Counting the bound states of a well between two plateaus

A particle on the line has H = −d²/dx² + V with V = tanh⁴x + (1/4) tanh³x + 4 tanh²x (ħ²/2m = 1). How many levels E₀ < E₁ < … lie below the continuum? Also enclose the highest of them.

Bounds are rounded outwards (lower ones down, upper ones up). Gaps and percentages come from the rounded numbers as printed.

Put t = tanh x ∈ (−1, 1), so that t′ = 1 − t² and V = t⁴ + t³/4 + 4t², which tends to 19/4 on the left and 21/4 on the right. The continuum starts at 19/4, which is also the min–max value of any level that doesn't exist.

The Rosen–Morse potential V₀ = 6t² has levels eₙ = 6 − (2 − n)² while 2 − n > 0, and a continuum from 6. Since
  V − V₀ + 5/4 = t⁴ + t³/4 − 2t² + 5/4 = (t + 1)[(t − 7/8)²(t + 1) + (31/64 − 17t/64)] ≥ 0
min–max gives E₂ ≥ 6 − 5/4 = 19/4. So there are at most two levels.

Take φ = e^(−x/4) sech x and the orthogonal χ = (t + 1/4)φ. Matrix elements are taken as (g, Hh) = ∫(g′h′ + Vgh). Averaging over the normalized φ², (n + 2)⟨tⁿ⁺¹⟩ = n⟨tⁿ⁻¹⟩ − (1/2)⟨tⁿ⟩, so ⟨t⟩ = −1/4, ⟨t²⟩ = 3/8, ⟨t³⟩ = −11/64, ⟨t⁴⟩ = 31/128, ⟨t⁵⟩ = −69/512 and ⟨t⁶⟩ = 187/1024. Then
  (φ, Hφ) = ⟨t⁴ + t³/4 + 5t² + t/2 + 1/16⟩ = 31/128 − 11/256 + 15/8 − 1/8 + 1/16 = 515/256
  (φ, Hχ) = ⟨t⁵ + t⁴/2 + 97t³/16 + 2t² − 13t/16 − 15/64⟩ = −69/512 + 31/256 − 1067/1024 + 3/4 + 13/64 − 15/64 = −345/1024
  (χ, Hχ) = ⟨t⁶ + 3t⁵/4 + 131t⁴/16 + 257t³/64 − 13t²/4 − 15t/16 + 225/256⟩ = 187/1024 − 207/2048 + 4061/2048 − 2827/4096 − 39/32 + 15/64 + 225/256 = 5197/4096
  ‖χ‖² = ⟨t² + t/2 + 1/16⟩ = 3/8 − 1/8 + 1/16 = 5/16
The Ritz values solve (E − 515/256)(E − 5197/1280) = 23805/65536, so E₀ ≤ 1943/640 − √((1311/1280)² + 23805/65536) < 1.848 and E₁ ≤ 1943/640 + √((1311/1280)² + 23805/65536) < 4.225. That is below 19/4, so the count is exactly two.

The Rosen–Morse potential V₀ = 187t²/36 + 11t/72 has levels eₙ = 187/36 − (11/6 − n)² − (121/20736)/(11/6 − n)² while 11/6 − n > √11/12, and a continuum from 121/24. Since
  V − V₀ + 3/8 = t⁴ + t³/4 − 43t²/36 − 11t/72 + 3/8 = (t² + t/8 − 3/5)² + (1 − t)(29t/2880 + 37/2880) + 31/14400 ≥ 0
min–max gives E₁ ≥ 64679/14400 − 3/8 = 59279/14400.

So 4.116 ≤ E₁ ≤ 4.225, a gap of 20% of its binding energy (0.554). Numerically (uncertified) E₁ ≈ 4.1959. On the same scale the lower bound misses it by 14%, and the upper by 5.3%.